Barta bounds for the 4dσ level of FeH²⁶⁺ at R = 1

An electron in ℝ³ has H = −½Δ − 26/r_A − 1/r_B in atomic units, with A and B fixed 1 apart. With ξ = r_A+r_B and η = r_B−r_A, 4dσ is f(ξ)g(η), where f has one node and g has 2 nodes. We enclose its energy E without any integral.

Bounds are rounded outwards (lower ones down, upper ones up). Gaps come from the printed bounds.

For E = −2p², 2r_Ar_B(H−E) acts on fg as the sum of
X = −(ξ²−1)∂² − 2ξ∂ + p²(ξ²−1) − 27ξ and Y = −(1−η²)∂² + 2η∂ + p²(1−η²) − 25η.
X's second eigenvalue α and Y's third β grow with p and cancel at 4dσ, so α + β ≥ 0 at some p proves E ≥ −2p². Barta's inequality, applied between the nodes, keeps them within the ranges of Xf/f and Yg/g for trial functions with the right numbers of nodes. These ratios have poles unless Xf and Yg vanish at the nodes.

From below, take p = 3.35, t = (ξ−1)/(ξ+1) in [0,1), and f = (ξ+1)^(3.03) e^(−3.35ξ)h(t). Then Xf/f has the term (6.7×4.03 − 27)ξ ≥ 0.001, and the rest is −23.331 − 9.1809t − [t(1−t)²h″ + (1 − 9.34t − 5.06t²)h′]/h. Put h = (t−0.1062)exp(∫v dt) with v ≈ 0.2886, which makes Xf vanish at 0.1062. That makes the rest
−14.2034 − 0.4151t + 1.0499t² − 0.0833t³,
whose turning and end values are −14.2034 at t = 0, −14.2451 at 0.20 and −13.6520 at 1. Adding the ξ term's 0.001, α ≥ −14.245.
Put g = (η−0.58)(η−0.927)exp(∫v dη) with v = ℓ + (η−0.58)(η−0.927)(0.147), where ℓ ≈ 3.8359 − 0.1379η has the least degree that makes Yg vanish at 0.58 and 0.927. Then Yg/g = 11.2225 − 25η − 11.2225η² − (1−η²)(14.9670 − 2.5206η + 1.2802η² − 0.1057η³ + 0.0216η⁴) + 2η(3.9149 − 0.3595η + 0.147η²) − (−18.2262 − 14.3397η + 0.9948η² − 0.588η³), the last bracket coming from differentiating the factor (η−0.58)(η−0.927). That is
14.4817 − 0.3099η + 0.7506η² − 1.5329η³ + 1.2586η⁴ − 0.1057η⁵ + 0.0216η⁶,
whose turning and end values are 18.4610 at η = −1, 14.3902 at 0.63 and 14.5640 at 1. So β ≥ 14.390, α + β ≥ 0.145, and E ≥ −2(3.35)² ≥ −22.45. Here and below, coefficients are shown rounded, but each step and value uses the exact ones.

From above, take p = 3.28, and f = (ξ+1)^(3.115) e^(−3.28ξ)h(t). Then Xf/f has the term (6.56×4.115 − 27)ξ ≤ −0.0056, and the rest is −23.549 − 9.703t − [t(1−t)²h″ + (1 − 8.89t − 5.23t²)h′]/h. Put h = (t−0.1108)exp(∫v dt) with v ≈ 0.281, which makes Xf vanish at 0.1108. That makes the rest
−14.805 − 0.993t + 1.065t² − 0.079t³,
whose turning and end values are −14.805 at t = 0, −15.045 at 0.49 and −14.812 at 1. Adding the ξ term's −0.0056, α ≤ −14.81.
Put g = (η−0.577)(η−0.927)exp(∫v dη) with v = ℓ + (η−0.577)(η−0.927)(0.884), where ℓ ≈ 3.705 + 0.030η has the least degree that makes Yg vanish at 0.577 and 0.927. Then Yg/g = 10.758 − 25η − 10.758η² − (1−η²)(16.152 − 9.088η + 9.074η² − 2.297η³ + 0.781η⁴) + 2η(4.178 − 1.299η + 0.884η²) − (−19.754 − 11.374η + 2.538η² − 3.536η³)
= 14.360 + 3.816η − 8.817η² − 1.486η³ + 8.293η⁴ − 2.297η⁵ + 0.781η⁶,
whose turning and end values are 14.585 at η = −1, 10.339 at −0.68, 14.775 at 0.22, 13.849 at 0.77 and 14.650 at 1. So β ≤ 14.78, α + β ≤ −0.03, and E ≤ −2(3.28)² ≤ −21.51.

At p = 3.35, α's floor −14.245 becomes −22.35 with the node 0.1062 at 0.0962 and −15.58 with the node 0.1062 at 0.1162. At p = 3.35, β's floor 14.390 becomes 8.13 with the node 0.58 at 0.53, −26.53 with the node 0.58 at 0.63, −200.19 with the node 0.927 at 0.877, −1202.08 with the node 0.927 at 0.977 and 14.22 without the coefficient 0.147. Without (ξ+1)^(3.03), Xf/f would fall like −20.3ξ and give no bound.

Tuning p, the nodes and the polynomials in the two exponents, of the listed degrees in t and η, gives these bounds on E. It starts from a fit to the finite-difference results below. The slack is how far the floors lie under α and β at the true p.
degrees | lower | upper | gap/(−E) | slack under α, β | time
1, 2 | −22.4 | −20.0 | 11% | 0.02, 0.1 | 0.1 s
1, 3 | −22.26 | −21.59 | 3.0% | 0.02, 0.05 | 0.1 s
2, 4 | −22.22 | −22.05 | 0.77% | 0.004, 0.02 | 0.1 s
2, 5 | −22.201 | −22.142 | 0.27% | 0.004, 0.007 | 0.1 s
3, 6 | −22.194 | −22.174 | 0.090% | 2×10⁻⁵, 0.003 | 0.1 s
4, 8 | −22.1910 | −22.1876 | 0.015% | 3×10⁻⁶, 0.0008 | 0.2 s
5, 10 | −22.19045 | −22.18975 | 0.0032% | <10⁻⁶, 0.0003 | 0.3 s

Finite differences, uncertified, give E ≈ −22.1902 and α = −β ≈ −14.42, with f vanishing at t ≈ 0.108 and g vanishing at η ≈ 0.580 and 0.927.